Magnetization curves of an Ising model on the flattened diamond lattice, with J₁, J₂, J₃ and J₄

The infinite flattened diamond lattice has sites (0,0,0), (1,1,1), repeated with periods (0,0,4), (2,0,2) and (0,2,2), with metric R² = 7x² + 7y² + z². Each site has a spin σ = ±1, and H = Σ J σᵢσⱼ, counting each pair once, with couplings labelled by symmetry class.

class | R² | example | pairs per site
1 | 15 | (0,0,0) to (1,1,1) | 2
2 | 16 | (0,0,0) to (0,0,4) | 1
3 | 23 | (0,0,0) to (−1,1,3) | 2
4 | 32 | (0,0,0) to (2,0,2) | 4

Bound the least energy per site E₀ at each magnetization M from 0 to 1, for (J₁, J₂, J₃, J₄) = (6, 6, 3, 2), (8, 3, 6, 3) and (6, 1, 2, 2).

With spatial averages M = ⟨σ⟩ and C = ⟨σᵢσⱼ⟩, the energy per site is E = 2J₁C₁ + J₂C₂ + 2J₃C₃ + 4J₄C₄. An inequality that holds in every state of a small cluster can be averaged over all the cluster's symmetry images. That makes it a linear constraint on these moments in any configuration, periodic or not. Below, a, b, c, … are the values on a cluster's sites, in order, and brackets give the classes of their pairs. Coexisting domains of two structures attain the chord between their points (M, E). Kanamori's method proves a chord to be E₀ by writing E minus the chord as a sum of nonnegative terms.

For (6, 6, 3, 2), E = 12C₁ + 6C₂ + 6C₃ + 8C₄. A search of periodic cells suggests these structures, with moments (M, C₁, C₂, C₃, C₄):
I: σ = −1 only where x + y − z ≡ 0, 5 mod 8 (4-site cell); (0, −1/2, −1, 1/2, 0); E = −9
II: σ = −1 only where z ≡ 0, 2 mod 5 (10-site cell); (1/5, −3/5, −3/5, 1/5, 1/5); E = −8
III: σ = −1 only where z ≡ 0, 2 mod 7 (14-site cell); (3/7, −1/7, −1/7, −1/7, 3/7); E = 0
IV: σ = −1 only where z ≡ 0 mod 5 (10-site cell); (3/5, 1/5, 1/5, 1/5, 1/5); E = 32/5
V: σ = +1 everywhere; (1, 1, 1, 1, 1); E = 32

On the pair a (0,0,0), b (0,0,4) [in class 2], L₁ = ⟨(1−a)(1−b)⟩ = 1 − 2M + C₂ ≥ 0.
On the triangle a (0,0,0), b (2,0,2), c (0,0,4) [ac in class 2; ab, bc in 4], ⟨(a−b+c)²⟩ = 3 + 2C₂ − 4C₄ ≥ 1, as the sum is odd, so L₂ = 1 + C₂ − 2C₄ ≥ 0.
On a (0,0,0), b (1,1,1), c (2,0,2), d (1,−1,3), e (0,0,4) [ab, bc, cd, de in 1; ae in 2; ad, be in 3; ac, bd, ce in 4], ⟨(a+b+c+d+e)²⟩ = 5 + 8C₁ + 2C₂ + 4C₃ + 6C₄ ≥ 1, so L₃ = 2 + 4C₁ + C₂ + 2C₃ + 3C₄ ≥ 0.
Chord I–II is exact, as E − (5M − 9) = (5/2)L₁ + (1/2)L₂ + 3L₃ ≥ 0.
On the sites of L₃, ⟨(a+b+c+d+e−2)²⟩ = 9 − 20M + 8C₁ + 2C₂ + 4C₃ + 6C₄ ≥ 1, so L₄ = 4 − 10M + 4C₁ + C₂ + 2C₃ + 3C₄ ≥ 0.
Chord II–III is exact, as E − (35M − 15) = (5/2)L₁ + (1/2)L₂ + 3L₄ ≥ 0.
On (0,0,0), (−1,1,3) [in class 3], L₅ = ⟨(1−a)(1−b)⟩ = 1 − 2M + C₃ ≥ 0.
On (0,0,0), (1,1,1) [in class 1], L₆ = ⟨(1−a)(1−b)⟩ = 1 − 2M + C₁ ≥ 0.
Chord III–IV is exact, as E − ((112/3)M − 16) = (10/3)L₁ + (8/3)L₄ + (2/3)L₅ + (4/3)L₆ ≥ 0.
On (0,0,0), (2,0,2) [in class 4], L₇ = ⟨(1−a)(1−b)⟩ = 1 − 2M + C₄ ≥ 0.
Chord IV–V is exact, as E − (64M − 32) = 6L₁ + 6L₅ + 12L₆ + 8L₇ ≥ 0.

So in a field, with energy E − hM, M = 0 for 0 < h < 5, M = 1/5 for 5 < h < 35, M = 3/7 for 35 < h < 112/3, M = 3/5 for 112/3 < h < 64 and M = 1 for h > 64. A linear program at fixed M also bounds E₀, starting from the range that the one-site moment leaves each term alone (Fréchet's inequalities). The table gives its bound at the M of I, II, III and IV as larger clusters are admitted, and the worst gap there, relative to the 232/25 by which II beats a random arrangement with the same M, which has E = 32/25.

M | 0 | 1/5 | 3/7 | 3/5 | gap
each term alone (Fréchet) | −32 | −96/5 | −32/7 | 32/5 | 248%
plus L on ≤ 3 sites | −32 | −96/5 | −32/7 | 32/5 | 248%
plus L on ≤ 5 sites | −9 | −8 | 0 | 32/5 | 0

For (8, 3, 6, 3), E = 16C₁ + 3C₂ + 12C₃ + 12C₄. The candidates are:
VI: σ = −1 only where x ≡ 0 mod 2 (2-site cell); (0, −1, 1, −1, 1); E = −13
VII: σ = −1 only where z ≡ 0, 1 mod 5 (10-site cell); (1/5, 1/5, 1/5, −3/5, −3/5); E = −53/5
VIII: σ = −1 only where z ≡ 0 mod 4 (4-site cell); (1/2, 0, 1, 0, 0); E = 3
IV: M = 3/5, E = 43/5
V: M = 1, E = 43

On (0,0,0), (1,1,1), (0,0,4) [ab in 1; ac in 2; bc in 3], (b+c−a)² ≥ 1 gives L₈ = 1 − C₁ − C₂ + C₃ ≥ 0.
On the tetrahedron a (1,−1,−1), b (0,0,0), c (1,1,1), d (2,0,2) [ab, bc, cd in 1; ad in 3; ac, bd in 4], ⟨(a+b+c+d−1)²⟩ = 5 − 8M + 6C₁ + 2C₃ + 4C₄ ≥ 1, so L₉ = 2 − 4M + 3C₁ + C₃ + 2C₄ ≥ 0.
Chord VI–VII is exact, as E − (12M − 13) = (10/3)L₃ + 4L₅ + (1/3)L₈ + L₉ ≥ 0.
Chord VII–VIII is exact, as E − ((136/3)M − 59/3) = 3L₄ + (14/3)L₅ + (1/3)L₇ + (4/3)L₉ ≥ 0.
Chord VIII–IV is exact, as E − (56M − 25) = 3L₄ + 6L₅ + 4L₆ + 3L₇ ≥ 0.
Chord IV–V is exact, as E − (86M − 43) = 3L₁ + 12L₅ + 16L₆ + 12L₇ ≥ 0.
So M = 0 for 0 < h < 12, M = 1/5 for 12 < h < 136/3, M = 1/2 for 136/3 < h < 56, M = 3/5 for 56 < h < 86 and M = 1 for h > 86. At M = 0 the linear program's bound, with Fréchet's inequalities always kept, drops from −13 to −59/3 without L₃. No other single L matters there.

For (6, 1, 2, 2), E = 12C₁ + C₂ + 4C₃ + 8C₄. The candidates are:
VI: M = 0, E = −7
II: M = 1/5, E = −27/5
IX: σ = −1 only where z ≡ 0 mod 3 (6-site cell); (1/3, −1/3, −1/3, 1, −1/3); E = −3
VIII: M = 1/2, E = 1
IV: M = 3/5, E = 5
V: M = 1, E = 25

On (0,0,0), (1,1,1), (2,0,2) [ab, bc in 1; ac in 4], (a+b+c)² ≥ 1 gives L₁₀ = 1 + 2C₁ + C₄ ≥ 0.
Chord VI–II is exact, as E − (8M − 7) = L₃ + 2L₉ + L₁₀ ≥ 0.
Chord II–IX is exact, as E − (18M − 9) = L₁ + 4L₉ ≥ 0.
Chord IX–VIII is exact, as E − (24M − 11) = L₄ + 2L₆ + L₇ + 2L₉ ≥ 0.
Chord VIII–IV is exact, as E − (40M − 19) = L₄ + 2L₅ + 8L₆ + 5L₇ ≥ 0.
Chord IV–V is exact, as E − (50M − 25) = L₁ + 4L₅ + 12L₆ + 8L₇ ≥ 0.
So M = 0 for 0 < h < 8, M = 1/5 for 8 < h < 18, M = 1/3 for 18 < h < 24, M = 1/2 for 24 < h < 40, M = 3/5 for 40 < h < 50 and M = 1 for h > 50. At M = 0 the linear program's bound drops from −7 to −9 without L₃ and −8 without L₁₀. No other single L matters there.

The searches whose results were kept took 0.02 s, with candidate clusters and inequalities already listed.